Keeping one direction of a positive remainder for a Coulomb-plus-quadratic potential in three dimensions

(a) A particle in three dimensions has H = −∇² + V with V = 4r² − 10/r (ħ²/2m = 1). E₀ is its lowest energy with angular momentum ℓ = 1. Compare V with a solvable potential, then improve that bound by the Cauchy–Schwarz inequality.
(b) As in (a), with ℓ = 2.
(c) As in (a), with ℓ = 3.

Bounds are rounded outwards (lower ones down, upper ones up). Percentages come from the rounded numbers as printed.

(a) Writing ψ = rYf(r), with Y a spherical harmonic, makes f a radial function in 5 dimensions, with ∇²f = f″ + 4f′/r and weight r⁴.

With the Coulomb potential V₀ = −12/r, H₀ has levels eₙ = −36/(n + 2)². It has φ = e^(−3r) at energy e₀ = −9 and a gap Δ = 5 above it. The remainder P = V − V₀ − 75/16 is nonnegative,
  r(V − V₀ − 75/16) = 4r³ − 75r/16 + 2 = (r − 5/8)²(4r + 5) + 3/64 ≥ 0
and dropping it gives E₀ ≥ −9 + 75/16 = −69/16.

Keep instead P ≥ |Pφ⟩⟨Pφ|/⟨P⟩ and H₀ ≥ e₀ + Δ(1 − |φ⟩⟨φ|). Their sum exceeds e₀ by at least the lower eigenvalue δ of a 2 × 2 matrix on the span of φ and Pφ, with trace Δ + ⟨P²⟩/⟨P⟩ and determinant Δ⟨P⟩. Averaging over the normalized φ², ⟨rⁿ⁺¹⟩/⟨rⁿ⟩ = (n + 5)/6, so ⟨1/r²⟩ = 3, ⟨1/r⟩ = 3/2, ⟨r⟩ = 5/6, ⟨r²⟩ = 5/6 and ⟨r⁴⟩ = 35/27. Then
  ⟨P⟩ = ⟨4r² − 75/16 + 2/r⟩ = 10/3 − 75/16 + 3 = 79/48
  ⟨P²⟩ = ⟨16r⁴ − 75r²/2 + 16r + 5625/256 − 75/(4r) + 4/r²⟩ = 560/27 − 125/4 + 40/3 + 5625/256 − 225/8 + 12 = 59939/6912
  trace = 5 + (59939/6912)/(79/48) = 116819/11376 and determinant = 395/48
so E₀ ≥ −69/16 + δ = −69/16 + 116819/22752 − √((116819/22752)² − 395/48) > −3.44. From above, φ itself gives E₀ ≤ −69/16 + 79/48 = −8/3 < −2.66.

Take f = (1 + 2r)φ with φ = e^(−4r), so that f′/φ = −8r − 2. Averaging over the normalized φ², ⟨rⁿ⁺¹⟩/⟨rⁿ⟩ = (n + 5)/8, so ⟨1/r⟩ = 2, ⟨r⟩ = 5/8, ⟨r²⟩ = 15/32, ⟨r³⟩ = 105/256 and ⟨r⁴⟩ = 105/256. Then
  norm = ⟨4r² + 4r + 1⟩ = 15/8 + 5/2 + 1 = 43/8
  kinetic = ⟨64r² + 32r + 4⟩ = 30 + 20 + 4 = 54
  potential = ⟨16r⁴ + 16r³ + 4r² − 40r − 40 − 10/r⟩ = 105/16 + 105/16 + 15/8 − 25 − 40 − 20 = −70
and E₀ ≤ (54 − 70)/(43/8) = −128/43 < −2.97.

So −3.44 ≤ E₀ ≤ −2.97, a gap of 4.4% of the kinetic energy (10.6). Numerically (uncertified) E₀ ≈ −3.050. On the same scale the lower bounds −4.32 and −3.44 miss it by 12% and 3.7%, and the upper bounds −2.66 and −2.97 by 3.7% and 0.75%. The projection recovers 69% of what dropping P lost.

(b) Writing ψ = r²Yf(r), with Y a spherical harmonic, makes f a radial function in 7 dimensions, with ∇²f = f″ + 6f′/r and weight r⁶.

With the Coulomb potential V₀ = −18/r, H₀ has levels eₙ = −81/(n + 3)². It has φ = e^(−3r) at energy e₀ = −9 and a gap Δ = 63/16 above it. The remainder P = V − V₀ − 12 is nonnegative,
  r(V − V₀ − 12) = 4r³ − 12r + 8 = (r − 1)²(4r + 8) ≥ 0
and dropping it gives E₀ ≥ −9 + 12 = 3.

Averaging over the normalized φ², ⟨rⁿ⁺¹⟩/⟨rⁿ⟩ = (n + 7)/6, so ⟨1/r²⟩ = 6/5, ⟨1/r⟩ = 1, ⟨r⟩ = 7/6, ⟨r²⟩ = 14/9 and ⟨r⁴⟩ = 35/9. Then
  ⟨P⟩ = ⟨4r² − 12 + 8/r⟩ = 56/9 − 12 + 8 = 20/9
  ⟨P²⟩ = ⟨16r⁴ − 96r² + 64r + 144 − 192/r + 64/r²⟩ = 560/9 − 448/3 + 224/3 + 144 − 192 + 384/5 = 736/45
  trace = 63/16 + (736/45)/(20/9) = 4519/400 and determinant = 35/4
so E₀ ≥ 3 + δ = 3 + 4519/800 − √((4519/800)² − 35/4) > 3.83. From above, φ itself gives E₀ ≤ 3 + 20/9 = 47/9 < 5.23.

The state f = e^(−a²r²/2) has ⟨rⁿ⁺²⟩/⟨rⁿ⟩ = (n + 7)/(2a²) and ⟨r⟩ = 16/(5√π·a), and kinetic energy 7a²/2. So ⟨H⟩ = 7a²/2 + 14/a² − 32a/(3√π), which has a minimum near a = 1.69, and a = 5/3 gives E₀ ≤ 175/18 + 126/25 − 160/(9√π) < 4.74.

So 3.83 ≤ E₀ ≤ 4.74, a gap of 8.9% of the kinetic energy (10.2). Numerically (uncertified) E₀ ≈ 4.586. On the same scale the lower bounds 3.00 and 3.83 miss it by 16% and 7.4%, and the upper bounds 5.23 and 4.74 by 6.3% and 1.5%. The projection recovers 52% of what dropping P lost.

(c) Writing ψ = r³Yf(r), with Y a spherical harmonic, makes f a radial function in 9 dimensions, with ∇²f = f″ + 8f′/r and weight r⁸.

With the Coulomb potential V₀ = −24/r, H₀ has levels eₙ = −144/(n + 4)². It has φ = e^(−3r) at energy e₀ = −9 and a gap Δ = 81/25 above it. The remainder P = V − V₀ − 17 is nonnegative,
  r(V − V₀ − 17) = 4r³ − 17r + 14 = 4r(r − 1)² + 8(r − 21/16)² + 7/32 ≥ 0
and dropping it gives E₀ ≥ −9 + 17 = 8.

Averaging over the normalized φ², ⟨rⁿ⁺¹⟩/⟨rⁿ⟩ = (n + 9)/6, so ⟨1/r²⟩ = 9/14, ⟨1/r⟩ = 3/4, ⟨r⟩ = 3/2, ⟨r²⟩ = 5/2 and ⟨r⁴⟩ = 55/6. Then
  ⟨P⟩ = ⟨4r² − 17 + 14/r⟩ = 10 − 17 + 21/2 = 7/2
  ⟨P²⟩ = ⟨16r⁴ − 136r² + 112r + 289 − 476/r + 196/r²⟩ = 440/3 − 340 + 168 + 289 − 357 + 126 = 98/3
  trace = 81/25 + (98/3)/(7/2) = 943/75 and determinant = 567/50
so E₀ ≥ 8 + δ = 8 + 943/150 − √((943/150)² − 567/50) > 8.97. From above, φ itself gives E₀ ≤ 8 + 7/2 = 23/2 = 11.5.

Take f = (1 + r)φ with φ = r³ e^(−6r), so that f′/φ = −6r − 2 + 3/r. Averaging over the normalized φ², ⟨rⁿ⁺¹⟩/⟨rⁿ⟩ = (n + 15)/12, so ⟨1/r²⟩ = 72/91, ⟨1/r⟩ = 6/7, ⟨r⟩ = 5/4, ⟨r²⟩ = 5/3, ⟨r³⟩ = 85/36 and ⟨r⁴⟩ = 85/24. Then
  norm = ⟨r² + 2r + 1⟩ = 5/3 + 5/2 + 1 = 31/6
  kinetic = ⟨36r² + 24r − 32 − 12/r + 9/r²⟩ = 60 + 30 − 32 − 72/7 + 648/91 = 4990/91
  potential = ⟨4r⁴ + 8r³ + 4r² − 10r − 20 − 10/r⟩ = 85/6 + 170/9 + 20/3 − 25/2 − 20 − 60/7 = −85/63
and E₀ ≤ (4990/91 − 85/63)/(31/6) = 87610/8463 < 10.36.

So 8.97 ≤ E₀ ≤ 10.36, a gap of 12% of the kinetic energy (11.3). Numerically (uncertified) E₀ ≈ 10.236. On the same scale the lower bounds 8.00 and 8.97 miss it by 20% and 11%, and the upper bounds 11.50 and 10.36 by 11% and 1.1%. The projection recovers 43% of what dropping P lost. Temple's inequality can't use this φ and this gap, because ⟨P⟩ ≥ Δ.